Euler–Rayleigh sums for a confined well in four dimensions

(a) A particle in four dimensions is kept in r < 1, with ψ = 0 at r = 1. It has H = p² − λv, with ħ = 1 and v = 1/r + 2. Enclose the coupling λ₁ above which it has a negative level. Also bound the next such coupling λ₂ with the same symmetry.
(b) As in (a), with v = 1/r + 3.

Bounds are rounded outwards (lower ones down, upper ones up). Gaps and percentages come from the rounded numbers as printed.

(a) The lowest state f is radial. Here ∇²f = f″ + 3f′/r, with weight r³. The wall sets f(1) = 0. The regular solution of −∇²f = λvf is Σ(−λ)ᵏfₖ, with f₀ = 1, and each rⁿ in vfₖ puts rⁿ⁺²/((n + 2)(n + 4)) into fₖ₊₁. With cₖ = fₖ(1), Σ(−λ)ᵏcₖ is entire of order ½ and equals Π(1 − λ/λⱼ). Newton's identities give sₖ = Σλⱼ⁻ᵏ, and sₖ^(−1/k) < λ₁ < sₖ₋₁/sₖ.

Order 1:
  f₁ = r/3 + r²/4
  c₁ = 1/3 + 1/4 = 7/12
  s₁ = c₁ = 7/12
so λ₁ ≥ 1.71.

Order 2:
  f₂ = r²/24 + 11r³/180 + r⁴/48
  c₂ = 1/24 + 11/180 + 1/48 = 89/720
  s₂ = c₁s₁ − 2c₂ = 49/144 − 89/360 = 67/720
so λ₁ ≥ 3.27 and λ₁ ≤ 6.27.

Order 3:
  f₃ = r³/360 + 13r⁴/2160 + 103r⁵/25200 + r⁶/1152
  c₃ = 1/360 + 13/2160 + 103/25200 + 1/1152 = 8317/604800
  s₃ = c₁s₂ − c₂s₁ + 3c₃ = 469/8640 − 623/8640 + 8317/201600 = 14171/604800
so λ₁ ≥ 3.494 and λ₁ ≤ 3.972.

Order 4:
  f₄ = r⁴/8640 + r⁵/3024 + 1219r⁶/3628800 + 1823r⁷/12700800 + r⁸/46080
  c₄ = 1/8640 + 1/3024 + 1219/3628800 + 1823/12700800 + 1/46080 = 96281/101606400
  s₄ = c₁s₃ − c₂s₂ + c₃s₁ − 4c₄ = 14171/1036800 − 5963/518400 + 8317/1036800 − 96281/25401600 = 20311/3175200
so λ₁ ≥ 3.535 and λ₁ ≤ 3.663.

So 3.535 ≤ λ₁ ≤ 3.663, a gap of 3.6% of λ₁ itself. Numerically (uncertified) λ₁ ≈ 3.5491. On the same scale the lower bounds 1.710, 3.270, 3.494 and 3.535 miss it by 52%, 7.9%, 1.6% and 0.40%, and the upper bounds 6.270, 3.972 and 3.663 by 77%, 12% and 3.2%.

Removing the first term from s₂, which works best, gives λ₂ ≥ (67/720 − 1/3.663²)^(−1/2) ≥ 7.3, against about 10.4 (uncertified).

(b) Order 1:
  f₁ = r/3 + 3r²/8
  c₁ = 1/3 + 3/8 = 17/24
  s₁ = c₁ = 17/24
so λ₁ ≥ 1.41.

Order 2:
  f₂ = r²/24 + 11r³/120 + 3r⁴/64
  c₂ = 1/24 + 11/120 + 3/64 = 173/960
  s₂ = c₁s₁ − 2c₂ = 289/576 − 173/480 = 407/2880
so λ₁ ≥ 2.66 and λ₁ ≤ 5.02.

Order 3:
  f₃ = r³/360 + 13r⁴/1440 + 103r⁵/11200 + 3r⁶/1024
  c₃ = 1/360 + 13/1440 + 103/11200 + 3/1024 = 38597/1612800
  s₃ = c₁s₂ − c₂s₁ + 3c₃ = 6919/69120 − 2941/23040 + 38597/537600 = 214093/4838400
so λ₁ ≥ 2.827 and λ₁ ≤ 3.194.

So 2.827 ≤ λ₁ ≤ 3.194, a gap of 13% of λ₁ itself. Numerically (uncertified) λ₁ ≈ 2.8679. On the same scale the lower bounds 1.410, 2.660 and 2.827 miss it by 51%, 7.2% and 1.4%, and the upper bounds 5.020 and 3.194 by 75% and 11%.

Removing the first term from s₂, which works best, gives λ₂ ≥ (407/2880 − 1/3.194²)^(−1/2) ≥ 4.8, against about 8.58 (uncertified).